A donor off centre in a square quantum well

An electron between hard walls at z = 0 and 0.5 has H = ½p² − 1/r, with r measured from z = 0.125 on the axis, in effective atomic units. In the continuum, enclose E, the second level with L_z = 0, measured from 2π².

Bounds are rounded outwards (lower ones down, upper ones up), with the costs Δ rounded down, and θ and the lowest K up. Percentages come from the printed bounds, and the one after “at most” is rounded up.

With ρ the distance in the plane, 1/r ≤ 1/ρ gives the two-dimensional level n = 3/2, E ≥ −2/9.

Subband n is sin(nπz/0.5). The next six subbands, 2, 3, 4, 5, 6 and 7, cost 3, 8, 15, 24, 35 and 48 times 2π² more than the lowest, or at least Δ = 59.2, 157, 296, 473, 690 and 947. Hydrogen's ground state gives ⟨1/r⟩ ≤ √(2⟨K⟩) for the whole kinetic energy K. The ratio of that bound to K's excess over the threshold falls as K grows. So in the higher subbands it is greatest at their lowest K, about 79, where it's √158/59.2 ≤ θ = 0.22. So 0.78Δ is left after the attraction. Let V(ρ) be the elements of 1/r from the lowest subband, with V₁ the diagonal one. Keeping that subband alone, the planar well of depth V₁ bounds E from above. Completing a square with each higher subband's remaining cost gives the deeper well W = V₁ + ΣV²/(0.78Δ), which bounds it from below. The table shows three of the V. Its W sums five, unrounded, and charges the rest of the variance to the sixth Δ.
ρ | 1/ρ | V₁ | V to 2 | V to 3 | V to 4 | variance of 1/r | W | 0.99/ρ + 0.004
0.02 | 50.0 | 12.8 | 9.1 | 3.4 | −1.3 | 130 | 14.7 | 49.5
0.04 | 25.0 | 10.0 | 5.6 | 1.4 | −0.98 | 40 | 10.7 | 24.8
0.08 | 12.5 | 7.34 | 2.8 | 0.19 | −0.50 | 8.4 | 7.52 | 12.4
0.2 | 5.00 | 4.15 | 0.66 | −0.13 | −0.062 | 0.45 | 4.15 | 4.95
0.3 | 3.33 | 3.01 | 0.27 | −0.079 | −0.0095 | 0.081 | 3.01 | 3.30
0.6 | 1.67 | 1.62 | 0.046 | −0.017 | 0.0018 | 0.0024 | 1.62 | 1.65
1 | 1.00 | 0.989 | 0.011 | −0.0043 | 6.8e-4 | 1.3e-4 | 0.989 | 0.994
3 | 0.333 | 0.333 | 4.1e-4 | −1.7e-4 | 3.2e-5 | 2.0e-7 | 0.333 | 0.334
5 | 0.200 | 0.200 | 9.0e-5 | −3.8e-5 | 7.1e-6 | 9.6e-9 | 0.200 | 0.202
10 | 0.100 | 0.100 | 1.1e-5 | −4.7e-6 | 9.0e-7 | 1.5e-10 | 0.100 | 0.103
The last column is proved to exceed W, so E ≥ −0.004 − 0.99²/(2·1.5²) ≥ −0.222. The mean squared separation along z is 0.25·(7/48 − 0.5/π²) ≈ 0.0238, so far out V₁ ≈ 1/ρ − 0.0119/ρ³.

Fine staircases put V₁'s level between −0.18697 and −0.18671, so E ≤ −0.18671. All the V² add up to the variance of 1/r in the lowest subband, so W's sum can stop after a few terms, with the remainder charged to the next Δ:
terms | next Δ | lower | gap/binding | seconds
0 | 59.2 | −0.18832 | 0.86% | 0.6
1 | 157 | −0.18801 | 0.70% | 0.8
2 | 296 | −0.18794 | 0.66% | 0.7
3 | 473 | −0.18791 | 0.64% | 0.7
5 | 947 | −0.18790 | 0.64% | 0.7
So one subband misses at most 0.64% of the binding energy, which is taken at the upper bound. The staircases' own error is 22% of the last gap.

The one-subband state has ⟨ρ⟩ ≈ 4.13 and ⟨V₁⟩ ≈ 0.352, and ⟨V²⟩/Δ is 0.039/59.2 ≈ 6.6e-4 for 2, 0.0032/157 ≈ 2.0e-5 for 3, 9.4e-4/296 ≈ 3.2e-6 for 4, 0.0042/473 ≈ 8.9e-6 for 5 and 0.0038/690 ≈ 5.5e-6 for 6 (uncertified).

Scaling the whole geometry, with each E measured from its own subband:
width | θ | lower | upper | gap/binding
0.15 | 0.064 | −0.206787 | −0.206554 | 0.11%
0.3 | 0.13 | −0.197094 | −0.196555 | 0.27%
0.4 | 0.18 | −0.192105 | −0.191279 | 0.43%
0.5 | 0.22 | −0.18790 | −0.18671 | 0.64%
0.6 | 0.26 | −0.18429 | −0.18268 | 0.88%